Confining the equilibrium size of ¹A₁ in two electrons on four charges 1/3 (regular tetrahedron)

Two electrons move in the continuum around fixed point charges: X(1), X(2), X(3) and X(4) form a regular tetrahedron of edge R. In atomic units Ĥ = h₁ + h₂ + 1/r₁₂ + C/R, with h = −∇²/2 − (1/3)/r_X(1) − (1/3)/r_X(2) − (1/3)/r_X(3) − (1/3)/r_X(4). Here C/R is the centres' exact repulsion, so C is 6·(1/9)/1 ≈ 0.667. The point group is Td, with X(1) at (0.35, 0.35, 0.35)R, X(2) at (−0.35, −0.35, 0.35)R, X(3) at (0.35, −0.35, −0.35)R and X(4) at (−0.35, 0.35, −0.35)R. E(R) is the lowest level in ¹A₁ (totally symmetric). Where is its minimum, with the shape held fixed?

Bounds are rounded outwards (lower ones down, upper ones up), C is rounded down in the bound for small R, and each chord's constant term comes from its rounded slope. Gaps and percentages come from the printed numbers, and the gaps are rounded up.

At each size, h is replaced by certified lower bounds on its levels, and 1/r₁₂ by the smaller (Q r₁₂ Q)⁻¹ on a set Q of orbital pairs. That is Bazley's lower bound on E, and it also gives a ρ below the next level. A normalized ψ of K correlated Gaussians gives the upper bound λ, with residual r = (Ĥ − λ)ψ. For a shift c that makes Ĥ + c positive, (Ĥ − E)(Ĥ − ρ)/(Ĥ + c) ≥ 0. This weighted form of Temple's inequality puts E within the gap μ(ρ + c)/(ρ − λ) of λ, for a certified μ ≥ ⟨r|(Ĥ + c)⁻¹|r⟩, rounded up far enough to cover the rounding of λ. An uncertified scan with a small basis locates the well and guides the choice of sizes. At R = 2.2, where ρ = −0.225 and c = 1.097:

K | λ | weighted gap
8 | −0.30421 | 0.000658·0.872/0.07921 ≤ 0.00725
16 | −0.304433 | 8.09×10⁻⁵·0.872/0.079433 ≤ 0.000889
32 | −0.3044584 | 4.17×10⁻⁶·0.872/0.0794584 ≤ 0.0000458
64 | −0.30445978 | 3.29×10⁻⁷·0.872/0.07945978 ≤ 0.00000362

The well's lowest upper bound is U = −0.30445978, at R = 2.2. Other sizes, each with its own c, can do with fewer Gaussians where they lie well above that:

R | Bazley | ρ | K | λ | weighted gap | best lower bound L | seconds
0.7 | 0.0209 | 0.162 | 8 | 0.0331 | 0.00135·1.88/0.1289 ≤ 0.0197 | 0.0209 | 18
1.5 | −0.2873 | −0.181 | 16 | −0.27844 | 8.19×10⁻⁵·1.285/0.09744 ≤ 0.00109 | −0.27953 | 19
2 | −0.3093 | −0.219 | 32 | −0.3030480 | 4.84×10⁻⁶·1.098/0.0840480 ≤ 0.0000633 | −0.3031113 | 30
2.15 | −0.3113 | −0.223 | 64 | −0.30437338 | 2.92×10⁻⁷·0.887/0.08137338 ≤ 0.00000319 | −0.30437657 | 66
2.188 | −0.3111 | −0.225 | 64 | −0.30445315 | 2.91×10⁻⁷·1.041/0.07945315 ≤ 0.00000382 | −0.30445697 | 67
2.2 | −0.3111 | −0.225 | 64 | −0.30445978 | 3.29×10⁻⁷·0.872/0.07945978 ≤ 0.00000362 | −0.30446340 | 74
2.219 | −0.3110 | −0.226 | 64 | −0.30445298 | 3.02×10⁻⁷·0.874/0.07845298 ≤ 0.00000337 | −0.30445635 | 69
2.26 | −0.3109 | −0.227 | 64 | −0.30436941 | 4.25×10⁻⁷·0.859/0.07736941 ≤ 0.00000472 | −0.30437413 | 59
2.45 | −0.3086 | −0.229 | 32 | −0.3029466 | 4.10×10⁻⁶·0.819/0.0739466 ≤ 0.0000455 | −0.3029921 | 31
3.4 | −0.2866 | −0.224 | 16 | −0.283546 | 5.60×10⁻⁵·0.66/0.059546 ≤ 0.000621 | −0.284167 | 19
7 | −0.2095 | −0.181 | 8 | −0.20870 | 0.000404·0.354/0.02770 ≤ 0.00517 | −0.2095 | 17
15 | −0.1444 | −0.130 | 8 | −0.14386 | 0.000226·0.336/0.01386 ≤ 0.00548 | −0.1444 | 13

Scaling lengths by R turns R²Ĥ into a kinetic energy plus R times a fixed potential, so R²E is concave and lies above its chords. Between sizes a and b, R²(E − U) is therefore at least its own chord less |U|(R − a)(b − R). Give each size with L > U the reach w = R√((L − U)/|U|), rounded down. By Cauchy–Schwarz, E stays above U between two sizes whose reaches add up to more than the step between them:

R | L − U | w | w + next w, against the step
0.7 | 0.32535978 | 0.723 | 1.152 > 0.8
1.5 | 0.02492978 | 0.429 | 0.562 > 0.5
2 | 0.00134848 | 0.133 | 0.1685 > 0.15
2.15 | 0.00008321 | 0.0355 | 0.04214 > 0.038
2.188 | 0.00000281 | 0.00664 | —
2.2 | −0.00000362 | no reach | —
2.219 | 0.00000343 | 0.00744 | 0.04534 > 0.041
2.26 | 0.00008565 | 0.0379 | 0.2079 > 0.19
2.45 | 0.00146768 | 0.17 | 1.047 > 0.95
3.4 | 0.02029278 | 0.877 | 4.777 > 3.6
7 | 0.09495978 | 3.9 | 14.7 > 8
15 | 0.16005978 | 10.8 | —

For small R, uniting the centres and dropping the electrons' repulsion (1s², charge 4/3) gives E ≥ −16/9 + 0.6666/R, which is at least −0.12 up to R = 0.4. Its reach there is 0.311, and 1.034 > 0.3 joins it to R = 0.7. For large R, the lowest level of h is above −0.1323 at R = 15 and never falls on stretching (Lieb and Simon), so from there on E ≥ −0.2646 > U. Over all R, then, E is lowest between R = 2.188 and 2.219 (±0.70%). The chords there, rounded down to R²E ≥ 1.47120850 − 1.33855062R and 1.48230992 − 1.34359672R, keep E above −0.3044637 and −0.3044661, so that minimum is in [−0.3044661, −0.30445978]. The minimum is between 0.19334866 and 0.1933550 below separated centres with one 1s electron on a charge 1/3 and one 1s electron on another charge 1/3 (−1/18 − 1/18 = −1/9), a depth known to ±0.0016%. Other ways of breaking up, or of changing shape, may lie lower. Bazley's bounds alone first exceed U at R = 1.5 and 3.4, going outwards.